Sums of squares for a spin-½ chain with XXZ, ZXX and XX terms

Each site n ∈ ℤ has a spin ½, with Pauli matrices Xₙ, Yₙ, Zₙ, and

H = Σₙ [−XₙXₙ₊₁Zₙ₊₂ − ZₙXₙ₊₁Xₙ₊₂ − 2 XₙXₙ₊₁].

Bound the ground-state energy per site, e, by writing H as a constant plus squares.

Bounds are rounded outwards (lower ones down, upper ones up). Gaps come from the printed numbers.

Term by term, e ≥ −4. Anticommuting terms do better, with a term shared among its translates where that helps: (−0.5X₁X₂Z₃ − 0.5X₂X₃Z₄ − 2X₃X₄)² = 4.5 and (−(1/3)Z₁X₂X₃ − (1/3)Z₂X₃X₄ − (1/3)Z₃X₄X₅)² = 1/3, so e ≥ −√4.5 − √(1/3) ≥ −2.699.

A square A†A has a nonnegative mean, and a Pauli string's lies in [−1, 1]. Write ≃ for equality once summed over translates.
A = 5 − 4X₁X₂ − 2Z₁X₂X₃ − 2Z₂X₃X₄ has A†A = 49 − 40X₁X₂ − 20Z₁X₂X₃ − 20Z₂X₃X₄ ≃ 49 − 40X₁X₂ − 40Z₁X₂X₃.
B = 5 − 4X₃X₄ − 2X₁X₂Z₃ − 2X₂X₃Z₄ has B†B = 49 − 40X₃X₄ − 20X₁X₂Z₃ − 20X₂X₃Z₄ ≃ 49 − 40X₁X₂ − 40X₁X₂Z₃.
The summand of H is then ≃ 0.025 A†A + 0.025 B†B − 2.45, so e ≥ −2.45.

Matrix-product states of bond dimension χ give e ≤ −2.3943 (χ = 2), −2.40222 (χ = 4) and −2.40223 (χ = 8 to 32). From its unrounded means, the best has ⟨A†A⟩ = 0.955 and ⟨B†B⟩ = 0.955. With their weights these contribute 0.0239 + 0.0239 = 0.0478, which up to rounding is its excess over −2.45. The best product state found has −2.37037, which puts the correlation energy at about 0.03186. Gaps to −2.40223 below are fractions of that.

A semidefinite program finds the best squares built from all strings, of limited length, in a window of sites, with leftover terms of H bounded by their size:

most factors | most sites spanned | window | strings | e ≥ | gap | time
1 | 1 | 4 | 13 | −4 | 50× | 0.01 s
1 | 1 | 12 | 37 | −4 | 50× | 0.01 s
2 | 2 | 4 | 40 | −2.464 | 194% | 0.02 s
2 | 2 | 10 | 112 | −2.438 | 112% | 0.07 s
2 | 3 | 6 | 100 | −2.4066 | 14% | 0.06 s
3 | 3 | 4 | 112 | −2.450 | 150% | 0.04 s
3 | 3 | 6 | 208 | −2.40322 | 3.1% | 0.4 s
2 | 3 | 10 | 184 | −2.4057 | 11% | 0.3 s
3 | 3 | 8 | 304 | −2.40258 | 1.1% | 2 s
3 | 4 | 6 | 397 | −2.40285 | 1.9% | 2 s

So −2.40258 ≤ e ≤ −2.40223. The lower bound comes from the row (3, 3, 8), by a separate certificate that is not printed.

uncertified mean | best row's optimum | trial state
XₙXₙ₊₁Zₙ₊₂ | 0.339 | 0.338
ZₙXₙ₊₁Xₙ₊₂ | 0.339 | 0.338
XₙXₙ₊₁ | 0.862 | 0.863